Temple and Lehmann bounds for the Hellmann pseudopotential in the s wave

In the continuum in three dimensions, H = −½∇² + V(r) in atomic units, with V(r) = −1/r + 0.5e^(−2r)/r. Bound the lowest level E with ℓ = 0, using N-term polynomials in r times r e^(−0.8r) or in r² times r e^(−0.2r²) as reduced radial functions. Errors are relative to the binding energy.

Bounds are rounded outwards (lower ones down, upper ones up), and Temple's parameter ρ is rounded down. Errors and the gap come from the printed numbers.

Temple's bound, E ≥ ⟨H⟩ − σ²/(ρ − ⟨H⟩) with σ² = ⟨H²⟩ − ⟨H⟩², follows from (H − E)(H − ρ) ≥ 0. It needs a ρ above ⟨H⟩ and no higher than the rest of this sector's spectrum. Interval arithmetic shows V ≥ −1/r. That Coulomb potential, a constant plus ½[−b/r] with b = 2, adds ½[−b²/(2n + 2)²] to that constant for n nodes. It therefore has its second level at ½[−(2/4)²] ≈ −0.1250, so take ρ = −0.125. For reference, node counting gives −0.402830119 < E < −0.402830118. The tables give the N-term Ritz upper bound, that state's variance and Temple bound, and Lehmann's lower bound. Brackets give errors from the middle of the node count's interval.

For u = r e^(−0.8r), Hu/u = −0.2/r − 0.32 + 0.5e^(−2r)/r. ⟨1/r⟩ = 4/5 = 0.8 and ⟨e^(−2r)/r⟩ = 64/405 ≈ 0.158025, so ⟨H⟩ ≈ −0.400988. The square is 0.04/r² + 0.128/r + 0.1024 − 0.2e^(−2r)/r² − 0.32e^(−2r)/r + 0.25e^(−4r)/r², so ⟨H²⟩ ≈ 0.051200 + 0.102400 + 0.102400 − 0.113778 − 0.050568 + 0.091429 ≈ 0.183083 and σ² ≈ 0.022292. Temple subtracts 0.022292/0.27599 ≈ 0.08077.
With u normalized and ru added, the matrices of 1, H and H² are S ≈ [[1, 1.875], [1.875, 4.6875]], H ≈ [[−0.400988, −0.756104], [−0.756104, −1.33842]] and G ≈ [[0.183083, 0.215394], [0.215394, 0.95707]]. From the unrounded entries, Ritz's equation is λ² + 0.326536λ − 0.0298698 ≈ 0. Lehmann's bound, the best Temple bound in the span, is the root below ρ of det(G − ρH − λ(H − ρS)), here λ² − 2.97374λ − 1.40092 ≈ 0.
N | Ritz | its σ² | its Temple bound | Lehmann
1 | −0.4009 (0.48%) | 0.0223 | −0.482 (20%) | −0.482 (20%)
2 | −0.4010 (0.45%) | 0.0203 | −0.475 (18%) | −0.414 (2.8%)
3 | −0.40228 (0.14%) | 0.00766 | −0.430 (6.7%) | −0.4075 (1.2%)
4 | −0.402689 (0.035%) | 0.00242 | −0.4115 (2.2%) | −0.4040 (0.29%)
6 | −0.4028214 (0.0022%) | 0.000189 | −0.40351 (0.17%) | −0.402910 (0.020%)
8 | −0.40282968 (0.00011%) | 8.75×10⁻⁶ | −0.402862 (0.0079%) | −0.4028328 (0.00067%)
At N = 8 (90 ms), the Ritz state's innermost 1% of probability carries 84% of σ², and its outermost 1% carries 2%. The node count's ρ = −0.113 would take Lehmann's bound to −0.4028326 (0.00062%).

For u = r e^(−0.2r²), Hu/u = −1/r + 0.6 − 0.08r² + 0.5e^(−2r)/r. ⟨1/r⟩ = 0.4√10/√π ≈ 0.7136496, ⟨r²⟩ = 15/4 = 3.75 and ⟨e^(−2r)/r⟩ ≈ 0.09606253, so ⟨H⟩ ≈ −0.365618. The square is 1/r² − 1.2/r + 0.36 + 0.16r − 0.096r² + 0.0064r⁴ − e^(−2r)/r² + 0.6e^(−2r)/r − 0.08r e^(−2r) + 0.25e^(−4r)/r², so ⟨H²⟩ ≈ 0.8000000 − 0.8563796 + 0.3600000 + 0.2854599 − 0.3600000 + 0.1500000 − 0.2470348 + 0.0576375 − 0.0054851 + 0.0341155 ≈ 0.2183134 and σ² ≈ 0.084637. Temple subtracts 0.084637/0.24062 ≈ 0.3517.
Adding r²u gives S ≈ [[1, 3.75], [3.75, 23.4375]], H ≈ [[−0.365618, −1.37484], [−1.37484, −3.70044]] and G ≈ [[0.218313, 0.661574], [0.661574, 3.5534]]. From the unrounded entries, Ritz's equation is λ² + 0.208885λ − 0.0573059 ≈ 0. Lehmann's is λ² + 0.0168473λ − 0.462105 ≈ 0.
N | Ritz | its σ² | its Temple bound | Lehmann
1 | −0.365 (9.4%) | 0.0846 | −0.718 (78%) | −0.718 (78%)
2 | −0.365 (9.4%) | 0.0844 | −0.717 (78%) | −0.689 (71%)
3 | −0.390 (3.2%) | 0.0675 | −0.645 (60%) | −0.572 (42%)
4 | −0.391 (2.9%) | 0.0678 | −0.646 (60%) | −0.568 (41%)
6 | −0.3967 (1.5%) | 0.0597 | −0.617 (53%) | −0.525 (30%)
8 | −0.3989 (0.98%) | 0.0542 | −0.597 (48%) | −0.501 (24%)
At N = 8 (2.4 s), the Ritz state's innermost 1% of probability carries 78% of σ², and its outermost 1% carries 1%.

With ρ = −0.125, the tables give at best −0.4028328 ≤ E ≤ −0.40282968, a gap of 0.00077%.